Moment bounds for ions of spin 1/2 and 1 joined by a ligand at 120°

The cluster has five orbitals and seven electrons, with model parameters in eV:
- ion A: orbital d₁ at ε = −5; U = 8
- ligand L: orbitals x and y at ε = −6; U = 4, J = 1.2
- ion B: orbitals d₁ and d₂ at ε = −11; U = 8, J = 1
Each atom has Σ εᵢnᵢ + U Σ nᵢ↑nᵢ↓, plus Kanamori's (U − 5J/2)nᵢnⱼ − 2J Sᵢ·Sⱼ + J(c†ᵢ↑c†ᵢ↓cⱼ↓cⱼ↑ + h.c.) for each pair of its orbitals. The hopping −t Σσ (c†ᵢσ cⱼσ + h.c.) has t = 0.52 for A(d₁)–L(x); t = −0.52 for B(d₁)–L(x); t = 0.3 for A(d₁)–L(y) and B(d₁)–L(y).

E(S) is this finite model's lowest energy with total spin S, measured from −34 eV, the rounded minimum without hopping. Do high-degree operators on single atoms or bilinears between atoms give the better lower bound?

Bounds are rounded outwards (lower ones down, upper ones up). Gaps and percentages come from the printed numbers, and those marked ≤ are rounded up.

Writing n(s) for n electrons with spin s, the interacting atoms have these lowest energies at and near their fillings:
- A: 0(0) at 0; 1(1/2) at −5; 2(0) at −2
- L: 2(0) at −9.2; 2(1) at −11.6; 3(1/2) at −12; 4(0) at −12
- B: 1(1/2) at −11; 2(0) at −15; 2(1) at −17; 3(1/2) at −14

Without hopping, a lowest state has 1(1/2) on A, 4(0) on L and 2(1) on B, at −5 − 12 − 17. With it, numerical eigenvectors give E(1/2) ≤ −0.23086 and E(3/2) ≤ −0.22905. For certified lower bounds we minimize ⟨H⟩ over symmetric moments that make ⟨X†Y⟩ positive semidefinite for X and Y in one list for the whole cluster, in a state annihilated by Σnᵢ − 7, by the total Sᶻ − S and S⁺, and by operators that lead to an impossible sector. The list always has 1, c, c† and the bilinears within each atom.

One route adds the bilinears between atoms, which gives the D, Q and G conditions. The other makes each interacting atom's density matrix positive, and adds the spin-½ parts of its cubic operators c†cc and quintic ones c†c†ccc, with adjoints, in which just one orbital, a hopping one, appears an odd number of times. For example, with L's orbitals numbered in order, the commutator of c₁↑ with that atom's energy is −6c₁↑ + 4n₁↓c₁↑ + 0.4n₂↑c₁↑ + 1.6n₂↓c₁↑ − 1.2S⁻₂c₁↓ + 1.2c†₁↓c₂↓c₂↑. Spin dressing adds Sᶻc↑ + S⁻c↓, with an ion's spin and another atom's hopping electron.

constraints | moments for each S | seconds | E(1/2) ≥ | E(3/2) ≥ | gap/|E(1/2)|
atomic density matrices | 127, 127 | 0.1 | −0.3246 | −0.22942 | 41%
those + cubic | 277, 277 | 0.4 | −0.2374 | −0.22909 | 2.8%
those + cubic + quintic | 549, 549 | 1.5 | −0.2370 | −0.22906 | 2.7%
DQG | 273, 273 | 0.3 | −0.23087 | −0.22906 | ≤0.01%
DQG + atomic density matrices | 285, 285 | 0.6 | −0.23087 | −0.22906 | ≤0.01%
both routes | 645, 645 | 2.4 | −0.23087 | −0.22906 | ≤0.01%
both + spin dressing | 847, 847 | 5.9 | −0.23087 | −0.22906 | ≤0.01%

For the doublet, which hopping takes down to −0.231 eV, DQG ends within 0.01 meV, while the atomic route leaves 6.14 meV. The trial states put the quartet 1.81 meV above the doublet, and the table proves at least 1.8 meV. These are some uncertified optimal moments for S = 1/2, each rounded on its own, where a hop is Σσ (c†c + h.c.).

mean of | first row | with cubic | DQG | last row | trial state, symmetrized
electrons in A(d₁) | 1.000 | 1.017 | 1.035 | 1.035 | 1.035
electrons in L(x) | 1.899 | 1.942 | 1.947 | 1.947 | 1.947
electrons in L(y) | 1.994 | 1.981 | 1.983 | 1.983 | 1.983
electrons in B(d₁) | 1.000 | 1.024 | 1.035 | 1.035 | 1.035
electrons in B(d₂) | 1.107 | 1.036 | 1.000 | 1.000 | 1.000
spin squared on A | 0.750 | 0.737 | 0.724 | 0.724 | 0.724
spin squared on B | 1.865 | 1.924 | 1.956 | 1.956 | 1.956
hop A(d₁)–L(x) | 0.589 | 0.346 | 0.325 | 0.325 | 0.325
hop A(d₁)–L(y) | 0.060 | 0.190 | 0.178 | 0.178 | 0.178
hop L(x)–B(d₁) | −0.587 | −0.340 | −0.325 | −0.325 | −0.325
hop L(y)–B(d₁) | 0.058 | 0.187 | 0.178 | 0.178 | 0.178
spin product of A and B | −0.902 | −0.939 | −0.947 | −0.947 | −0.947

Scaling every hopping changes the comparison as follows, leaving out S = 3/2 (within 1 meV throughout).

S | factor | E(S) ≤ | with cubic | gap | DQG | gap
1/2 | 0.25 | −0.014976 | −0.015004 | 0.19% | −0.014977 | ≤0.01%
1/2 | 0.5 | −0.059434 | −0.05987 | 0.73% | −0.059435 | ≤0.01%
1/2 | 2 | −0.84167 | −0.9164 | 8.9% | −0.84171 | ≤0.01%
1/2 | 4 | −2.71905 | −3.139 | 15% | −2.71931 | ≤0.01%